An infinite checkered ladder of SiSe, with a cell of 8.7 bohr and model ions

The chain runs along x with period a = 8.7 bohr, and each cell holds Si at (0, 2.2, 0), (1/2, −2.2, 0) and Se at (0, −2.2, 0), (1/2, 2.2, 0), given as (x/a, y, z) with y and z in bohr. The atoms are clamped model ions, with Z = 4, r_c = 1 for Si, and Z = 6, r_c = 0.85 for Se. They repel as point charges, and attract an electron by −Z[erf(2r/r_c + 2) + erf(2r/r_c − 2)]/2r. Electrons, N = 20 per cell, move in all of three-dimensional space with kinetic energy p²/2 and repulsion 1/r (atomic units). Bound the ground-state energy per cell, e, in the limit of long periodic supercells. Then do the same for a second geometry (alternating linear chain), with N = 10. That chain runs along x with period a = 8.3 bohr, and each cell holds Si at (0, 0, 0) and Se at (1/2, 0, 0), given as (x/a, y, z) with y and z in bohr.

Bounds are rounded outwards (lower ones down, upper ones up). Gaps, percentages and bounds on energy differences come from the printed numbers.

From below. Replace the repulsion by erf(r/s)/r with s = 1.5, which is smaller and has a positive Fourier transform. Its energy then lies above its tangent at any reference charge (Onsager). Neutralize each ion by Gaussian clouds ∝ exp(−r²/w²), with the charges Si 4 (w = 2.2); Se 6 (w = 1.7). The electrons become independent, and a cloud of charge q adds q erf(r/√(w² + s²))/r to its ion's potential, which makes it short-ranged:

r | 0.4 | 0.9 | 2 | 3 | 4
Si | 1.2 | −0.095 | −0.57 | −0.15 | −0.034
Se | 1.9 | −0.94 | −0.64 | −0.12 | −0.019

The constants per cell are −N/(s√π) = −7.523 for the electrons' self-energy, −19.562 for the clouds', and 1.751 from the leftover repulsions Σqq′ erfc(d/√(w² + w′² + s²))/d between sites at distance d. They come from these pairs, at unrounded d:

pair | d | number per cell | energy
Si–Se | 4.350 | 4 | 1.136
Si–Se | 4.400 | 2 | 0.533
Si–Si | 6.187 | 2 | 0.058
Se–Se | 6.187 | 2 | 0.023
Si–Si | 8.700 | 2 | 0.001
others | – | – | 0.0002

Neumann walls can only lower the levels, so cut space at a centred tube of cross-section 16 × 11. Outside it the potential exceeds −0.0064, so nothing there lies below the Fermi level, −0.0175. Each screened ion's potential is negative from the walls on, so adding its mirror images lowers the potential inside and makes it periodic. Those bands are certified with 4593 cosine and plane waves, where a Schur complement for the others costs 0.0094, and on 14 k-points, where concavity in k costs 0.0067. With both allowances they sum to at least −5.907, and the occupied ones, with all but the farthest waves' part of that complement, are:

band | parity | near k = 0 | sampled range | electrons | energy
1 | even in z | −0.668 | −0.668 to −0.636 | 2 | −1.310
2 | even in z | −0.601 | −0.627 to −0.601 | 2 | −1.222
3 | even in z | −0.344 | −0.405 to −0.344 | 2 | −0.771
4 | even in z | −0.309 | −0.393 to −0.299 | 2 | −0.689
5 | even in z | −0.280 | −0.281 to −0.201 | 2 | −0.478
6 | even in z | −0.254 | −0.254 to −0.188 | 2 | −0.438
7 | odd in z | −0.205 | −0.205 to −0.166 | 2 | −0.379
8 | even in z | −0.169 | −0.169 to −0.045 | 2 | −0.213
9 | odd in z | −0.136 | −0.156 to −0.136 | 2 | −0.282
10 | even in z | −0.074 | −0.086 to −0.016 | 1.71 | −0.111
11 | odd in z | 0.027 | −0.018 to 0.027 | 0.29 | −0.005
The energies total −5.898. Concavity, the farthest waves and rounding take off another 0.009.

From above. Take Bloch orbitals that vanish on the walls (4025 waves, periodic parts frozen around each of 5 k-points). Confining the electric field to the tube can only raise its energy (Thomson), which bounds the electrostatics by an Ewald sum over mirror images, whose cores only repel. The freezing damps exchange at separation r by no more than a factor 1 − (r/23)², and what lies beyond is negative and dropped.

trial state | kinetic | ions and Hartree ≤ | exchange ≤ | e ≤ | time
unpolarized | 9.191 | −29.053 | −5.644 | −25.50 | 13 s

The lower bound depends on the clouds as follows, each with its own s. The sums list the three constants in the order above, and gaps are relative to the trial state's exchange energy.

clouds | s | constants + bands | e ≥ | gap to −25.50, over 5.644 | time
points (w = 0) | 2.4 | −4.702 − 24.448 + 0.337 − 6.147 | −34.96 | 168% | 20 s
Si 4 (w = 2.2); Se 6 (w = 1.7) | 1.5 | −7.523 − 19.562 + 1.751 − 5.907 | −31.25 | 102% | 19 s

At fixed clouds, s trades two losses, measured here in the best trial state: the dropped repulsion erfc(r/s)/r, mirror images included, and the energy of the density's fluctuations about its mean.

s | dropped repulsion | fluctuations | constants + bands | e ≥
0.68 | 0.455 | 11.3 | −16.594 − 21.928 + 1.059 − 1.489 | −38.96
1 | 1.00 | 6.40 | −11.284 − 21.125 + 1.256 − 2.494 | −33.65
1.5 | 2.30 | 3.24 | −7.523 − 19.562 + 1.751 − 5.907 | −31.25
1.9 | 3.69 | 2.11 | −5.939 − 18.209 + 2.338 − 9.979 | −31.79
2.2 | 4.89 | 1.60 | −5.129 − 17.203 + 2.893 − 13.396 | −32.84

The walls can also be moved in. The spreads are the electrons' uncertified rms y and z.

tube | potential outside ≥ | e ≥ (Neumann) | spread | e ≤ (Dirichlet) | spread
12 × 7 | −0.25 | −32.37 | some at the floor | −25.01 | 2.53, 1.19
14 × 9 | −0.044 | −31.31 | some at the floor | −25.41 | 2.57, 1.32
16 × 11 | −0.0064 | −31.25 | 2.56, 1.36 | −25.50 | 2.58, 1.37

So −31.25 ≤ e ≤ −25.50, a gap of 0.288 per electron. Per cell it is 102% of the trial exchange energy and 23% of the upper bound's size. Narrowing the tube to 12 × 7 costs 1.12 below and 0.49 above, and there the proved floor outside, which is not sharp, limits the Fermi level. At s = 1.5 the two losses make up 40.0% and 56.3% of the gap, and the band sum's allowances 0.3%, which leaves 3.4% for the rest.

The second chain. With s = 1.6 and the clouds Si 2.2 (w = 2) + 1.8 (w = 2.6); Se 6 (w = 1.7), the pair terms include 0.842 from 2 Si–Se at 4.150 and 0.003 from 1 Si–Si at 8.300. In a tube of 11 × 11, the floor outside is −0.0055 and the bands fill to −0.0505:

band | parity | near k = 0 | sampled range | electrons | energy
1 | even in y, even in z | −0.686 | −0.686 to −0.674 | 2 | −1.360
2 | even in y, even in z | −0.367 | −0.459 to −0.367 | 2 | −0.837
3 | even in y, even in z | −0.252 | −0.252 to −0.020 | 1.6 | −0.282
4 | odd in y, even in z | −0.214 | −0.214 to −0.191 | 2 | −0.407
5 | even in y, odd in z | −0.214 | −0.214 to −0.191 | 2 | −0.407
6 | odd in y, even in z | 0.033 | −0.054 to 0.033 | 0.2 | −0.011
7 | even in y, odd in z | 0.033 | −0.054 to 0.033 | 0.2 | −0.011
The energies total −3.315. Concavity, the farthest waves and rounding take off another 0.004.

trial state | kinetic | ions and Hartree ≤ | exchange ≤ | e ≤ | time
unpolarized | 4.541 | −14.492 | −2.787 | −12.73 | 3 s

clouds | s | constants + bands | e ≥ | gap to −12.73, over 2.787 | time
points (w = 0) | 2.4 | −2.351 − 12.224 + 0.167 − 2.932 | −17.34 | 165% | 5 s
Si 4 (w = 2.2); Se 6 (w = 1.7) | 1.6 | −3.526 − 9.613 + 0.780 − 3.193 | −15.56 | 102% | 6 s
Si 2.2 (w = 2) + 1.8 (w = 2.6); Se 6 (w = 1.7) | 1.6 | −3.526 − 9.554 + 0.845 − 3.319 | −15.56 | 102% | 5 s

s | dropped repulsion | fluctuations | constants + bands | e ≥
0.72 | 0.249 | 5.26 | −7.836 − 10.847 + 0.541 − 0.827 | −18.97
1.1 | 0.588 | 2.77 | −5.129 − 10.350 + 0.641 − 1.508 | −16.35
1.6 | 1.24 | 1.46 | −3.526 − 9.554 + 0.845 − 3.319 | −15.56
2 | 1.89 | 0.969 | −2.821 − 8.883 + 1.068 − 5.253 | −15.89
2.4 | 2.61 | 0.682 | −2.351 − 8.231 + 1.341 − 7.337 | −16.58

tube | potential outside ≥ | e ≥ (Neumann) | spread | e ≤ (Dirichlet) | spread
7 × 7 | −0.15 | −15.88 | some at the floor | −12.30 | 1.22, 1.19
9 × 9 | −0.030 | −15.60 | 1.37, 1.37 | −12.66 | 1.33, 1.29
11 × 11 | −0.0055 | −15.56 | 1.34, 1.34 | −12.73 | 1.34, 1.38

So −15.56 ≤ e ≤ −12.73, a gap of 0.283 per electron. Per formula unit (2 in the first cell and 1 in the second), the second energy minus the first lies between −2.81 and 2.90, though the upper bounds alone differ by 0.02.